Squares of differential operators for a quartic dispersion

(a) On the line, with p = −i d/dx, let H = p⁴ + p² + 3x². Enclose E₀, the infimum of ⟨H⟩.
(b) As in (a), with H = p⁴ + 4p² + 3x².
(c) As in (a), with H = p⁴ + 6p² + 3x².

Bounds are rounded outwards (lower ones down, upper ones up). Gaps and percentages come from the rounded numbers as printed.

(a) H is real, so take ψ real. Products are reduced by parts: ∫fψψ′ = −½∫f′ψ², ∫fψ′ψ″ = −½∫f′ψ′² and ∫fψψ″ = ∫(½f″ψ² − fψ′²).

The squares
  ‖ψ″ + (1/2)ψ‖² = ⟨p⁴ − p² + 1/4⟩
  2‖ψ′ + (6/5)xψ‖² = ⟨2p² + (72/25)x² − 12/5⟩
  (3/25)‖xψ‖² = ⟨(3/25)x²⟩
add up to ⟨H − 43/20⟩, so E₀ ≥ 43/20 = 2.15.

The state e^(−x²/2) has ⟨p⁴⟩ = 3/4, ⟨p²⟩ = 1/2 and ⟨x²⟩ = 1/2, so E₀ ≤ 3/4 + 1/2 + 3/2 = 11/4 = 2.75.

So 2.15 ≤ E₀ ≤ 2.75, a gap of 22% of the height above the least value of H's Weyl symbol (2.70). Numerically (uncertified) E₀ ≈ 2.697. On the same scale the lower bound misses it by 20%, and the upper by 2.0%.

(b) The squares
  ‖ψ″ + (2/3)ψ‖² = ⟨p⁴ − (4/3)p² + 4/9⟩
  (16/3)‖ψ′ + (3/4)xψ‖² = ⟨(16/3)p² + 3x² − 4⟩
add up to ⟨H − 32/9⟩, so E₀ ≥ 32/9 > 3.555.

The state e^(−x²/3) has ⟨p⁴⟩ = 1/3, ⟨p²⟩ = 1/3 and ⟨x²⟩ = 3/4, so E₀ ≤ 1/3 + 4/3 + 9/4 = 47/12 < 3.917.

So 3.555 ≤ E₀ ≤ 3.917, a gap of 9.3% of the height above the least value of H's Weyl symbol (3.90). Numerically (uncertified) E₀ ≈ 3.9015. On the same scale the lower bound misses it by 8.9%, and the upper by 0.40%.

(c) The squares
  ‖ψ″ + (1/2)ψ‖² = ⟨p⁴ − p² + 1/4⟩
  7‖ψ′ + (9/14)xψ‖² = ⟨7p² + (81/28)x² − 9/2⟩
  (3/28)‖xψ‖² = ⟨(3/28)x²⟩
add up to ⟨H − 17/4⟩, so E₀ ≥ 17/4 = 4.25.

The state e^(−x²/3) has ⟨p⁴⟩ = 1/3, ⟨p²⟩ = 1/3 and ⟨x²⟩ = 3/4, so E₀ ≤ 1/3 + 2 + 9/4 = 55/12 < 4.584.

So 4.250 ≤ E₀ ≤ 4.584, a gap of 7.3% of the height above the least value of H's Weyl symbol (4.56). Numerically (uncertified) E₀ ≈ 4.5627. On the same scale the lower bound misses it by 6.9%, and the upper by 0.47%.